Quantum bond vibrations in a C₁₈H₁₂ skeleton with one four-membered ring, one six-membered ring, one seven-membered ring and one eight-membered ring

In a Su–Schrieffer–Heeger model without Coulomb terms, 18 π electrons in all, each of spin ½, move on 18 carbon atoms, bonded along 1–2–3–4–5–6–7–8–9–10–11–12–13–14–15–9, 1–18–17–16–7, 3–6, 5–10. The one-electron matrix h has −t on each of the 21 bonds, and each t is the coordinate of its own untruncated oscillator, with the potential (t − 1)²/κ and the quantum ω. In units of an unstrained bond's hopping, κ = 1 and ω = 0.1. Enclose the ground energy E, counted from the free oscillators' zero-point energy.

Bounds are rounded outwards (lower ones down, upper ones up), and both terms of a bond's energy are rounded so as to lower it. The tables' gaps come from the printed numbers.

At t = 1, det(x + h) = x¹⁸ − 21x¹⁶ + 178x¹⁴ − 790x¹² − 2x¹¹ + 1980x¹⁰ + 24x⁹ − 2800x⁸ − 98x⁷ + 2090x⁶ + 160x⁵ − 693x⁴ − 86x³ + 62x² + 4x − 1. The occupied Hückel levels are −2.558, −2.047, −1.791, −1.648, −1.333, −1.322, −0.884, −0.280, −0.112, which give −23.950. A Lewis structure that doubles 1–2, 3–6, 4–5, 7–16, 8–9, 10–11, 12–13, 14–15, 17–18, at t = 2, gives E ≤ −9·3 = −27.

At any geometry the electrons' energy is at least −tr|X|, with X = h − μ, and tr|X| ≤ tr(A + XA⁻¹X)/2 for every matrix A > 0. That is quadratic in the t's, so H lies above a set of softened harmonic oscillators. For μ = 0 and a diagonal A, each atom adds −A/2. A bond gains −ct², with c the mean of 1/A on its two atoms, and its ground energy is −c/(1 − κc) + (ω/2)(√(1 − κc) − 1).
A = 2.5, as in McClelland's bound, gives E ≥ −18·1.25 − 21(0.6667 + 0.0113) = −36.738. Better, take A = 2.4 on the twelve atoms with two bonds and 2.8 on the six atoms with three bonds:
eight bonds of type 2–2: c = 5/12, 1 − κc = 7/12, energy −0.7143 − 0.0119
eight bonds of type 2–3: c = 65/168, 1 − κc = 103/168, energy −0.6311 − 0.0109
five bonds of type 3–3: c = 5/14, 1 − κc = 9/14, energy −0.5556 − 0.01
So E ≥ −(12·2.4 + 6·2.8)/2 − 8·0.7262 − 8·0.642 − 5·0.5656 = −36.5736.

From above, relaxing the bonds to t = 1 + κp, with p the bond order, moves the levels to −3.88, −3.23, −2.82, −2.68, −2.21, −2.06, −1.42, −0.75, −0.32, at an elastic cost of 7.483. From the unrounded levels, that determinant gives E ≤ −31.234, and mixing in states with one phonon and one electron–hole pair gives E ≤ −31.329 (50 ms). The unrounded levels' HOMO–LUMO gap goes from 0.283 to 0.904. The tables give upper minus lower bound relative to the upper bound's gain over Hückel, here 7.379. The choice A = |X|, with μ at the Fermi level, makes the inequality exact at one geometry. At the relaxed one its diagonal is 2.13, 2.05, 2.31, 1.80, 2.31, 2.15, 2.44, 2.01, 2.42, 2.38, 2.00, 2.15, 2.07, 2.15, 2.06, 2.06, 2.15, 2.08. The first two rows are worked above, and the last bound is a separate certificate with a full matrix A.
A | E ≥ | gap
a number | −36.738 | 73%
by number of bonds | −36.5736 | 71%
|X| with every t ≈ 1.57 | no bound: the oscillators are unstable | undefined
|X| at the relaxed geometry | no bound: the oscillators are unstable | undefined
optimized (0.3 s) | −31.776 | 6.1%

The optimized A leaves frequencies of 0.08 to 0.81 times ω. Against the determinant it loses 0.542, 13% of that in the potential's minimum and 87% in zero-point energy, while the phonon admixture gains 0.095. Uncertified:
bonds | Hückel p | relaxed t | mean t in the lower bound
1–2 | 0.56 | 1.47 | 1.53
1–18 | 0.71 | 1.80 | 1.73
2–3 | 0.68 | 1.77 | 1.67
3–4 | 0.62 | 1.54 | 1.56
3–6 | 0.20 | 1.10 | 1.18
4–5 | 0.44 | 1.59 | 1.50
5–6 | 0.57 | 1.52 | 1.52
5–10 | 0.49 | 1.41 | 1.46
6–7 | 0.63 | 1.73 | 1.62
7–8 | 0.53 | 1.45 | 1.53
7–16 | 0.45 | 1.39 | 1.41
8–9 | 0.65 | 1.76 | 1.67
9–10 | 0.43 | 1.38 | 1.42
9–15 | 0.51 | 1.40 | 1.46
10–11 | 0.63 | 1.73 | 1.64
11–12 | 0.61 | 1.49 | 1.58
12–13 | 0.68 | 1.79 | 1.70
13–14 | 0.58 | 1.45 | 1.52
14–15 | 0.71 | 1.82 | 1.75
16–17 | 0.75 | 1.83 | 1.78
17–18 | 0.54 | 1.44 | 1.48

one change | range of relaxed t | E ≥, relaxed A | E ≥, optimized A | E ≤ | gap
ω = 0.03 | as above | unstable | −31.435 | −31.264 | 2.3%
ω = 0.3 | as above | unstable | −32.656 | −31.489 | 15%
ω = 0.5 | as above | unstable | −33.443 | −31.622 | 24%
ω = 1 | as above | unstable | −35.187 | −31.884 | 42%
κ = 0.1 | 1.02 to 1.08 | −24.746 | −24.744 | −24.681 | 8.6%
κ = 0.2 | 1.03 to 1.15 | −25.536 | −25.530 | −25.413 | 8.0%
κ = 0.3 | 1.05 to 1.23 | −26.323 | −26.312 | −26.145 | 7.6%
κ = 1.2 | 1.13 to 2.03 | unstable | −33.364 | −32.846 | 5.8%
κ = 1.5 | 1.20 to 2.35 | unstable | −35.779 | −35.177 | 5.4%